The Neumann gap of a polyomino of 15 squares

· · A B C ·
· · D E · ·
F G H I J K
L · M N · ·
O · · · · ·

With ∂ψ/∂n = 0 on the boundary of these 15 unit squares, the continuum −∇² has λ₁ = 0. Bound λ₂. Does the Payne–Weinberger bound for convex regions survive?

Bounds are rounded outwards (lower ones down, upper ones up). Widths and ratios come from the printed bounds.

Let m be the mean of ψ on a square. Over adjacent pairs, Σ(m − m′)² ≤ ∫|∇ψ|², and the variance within the squares is at most ∫|∇ψ|²/π². Adding the variances between and within them gives 1/λ₂ ≤ 1/a + 1/π², where a is the gap of the squares' graph Laplacian.

Dropping BE, EI and MN leaves a tree. Join every pair of squares by its path. By Cauchy–Schwarz, 15/a is at most the largest total length of the paths through one link.

link | smaller side | sizes | each side's summed distances to it | total length
DH | ABCDE | 5, 10 | 7, 19 | 5×10 + 10×7 + 5×19 = 215
GH | FGLO | 4, 11 | 6, 21 | 4×11 + 11×6 + 4×21 = 194
HI | IJKN | 4, 11 | 4, 23 | 4×11 + 11×4 + 4×23 = 180
FG | FLO | 3, 12 | 3, 32 | 3×12 + 12×3 + 3×32 = 168
AD | ABC | 3, 12 | 3, 30 | 3×12 + 12×3 + 3×30 = 162
FL | LO | 2, 13 | 1, 44 | 2×13 + 13×1 + 2×44 = 127
AB | BC | 2, 13 | 1, 42 | 2×13 + 13×1 + 2×42 = 123
IJ | JK | 2, 13 | 1, 35 | 2×13 + 13×1 + 2×35 = 109
LO | O | 1, 14 | 0, 57 | 14 + 57 = 71
BC | C | 1, 14 | 0, 55 | 14 + 55 = 69
JK | K | 1, 14 | 0, 48 | 14 + 48 = 62
IN | N | 1, 14 | 0, 37 | 14 + 37 = 51
DE | E | 1, 14 | 0, 35 | 14 + 35 = 49
HM | M | 1, 14 | 0, 30 | 14 + 30 = 44

So a ≥ 3/43 and λ₂ ≥ 0.0692. The full Laplacian has the diagonal (2, 3, 1, 3, 3, 2, 2, 4, 4, 2, 1, 2, 2, 2, 1). With 0.132 taken off it, the pivots are 1.87, 2.33, 0.439, 2.09, 1.01, 1.87, 1.33, 2.16, 1.56, 1.23, 0.053, 0.433, −9.08, 6.98, 0.00066. Only M's is negative, so a > 0.132 and λ₂ ≥ 0.130. From above, try a bilinear ψ with these corner values:

 ·  · −6 −7 −8 −8  ·
 ·  · −5 −6 −7 −8  ·
14 10  0 −4 −6 −8 −9
16 13  1 −3 −5 −8 −9
20 20 −2 −3 −4  ·  ·
22 22  ·  ·  ·  ·  ·

Summed from A to O, ∫|∇ψ|² = (12 + 12 + 4 + 120 + 28 + 112 + 754 + 102 + 30 + 40 + 6 + 204 + 60 + 16 + 24)/6 = 254, ∫ψ² = (1302 + 1770 + 2164 + 564 + 1204 + 6376 + 1672 + 132 + 744 + 1660 + 2604 + 10812 + 138 + 514 + 15888)/36 = 3962/3 and ∫ψ = 1/2. Without its mean, ψ gives λ₂ ≤ 0.193. On triangles of diameter h, Crouzeix–Raviart elements with Liu's correction, and conforming linear ones, give these lower and upper bounds:

h | edges | lower | upper | width/upper | time
1 | 103 | 0.147 | 0.193 | 24% | 10 ms
1/2 | 386 | 0.158 | 0.176 | 10% | 20 ms
1/4 | 1492 | 0.1630 | 0.1701 | 4.2% | 40 ms
1/8 | 5864 | 0.1650 | 0.1679 | 1.7% | 0.3 s (also bounding λ₃ to λ₆)

The farthest corners are 5 apart across and 5 in height. For a convex region, Payne and Weinberger would give λ₂ ≥ π²/50 = 0.197. Here that is false: it is 1.17 times the upper bound 0.1679, and the bilinear trial state already refutes it.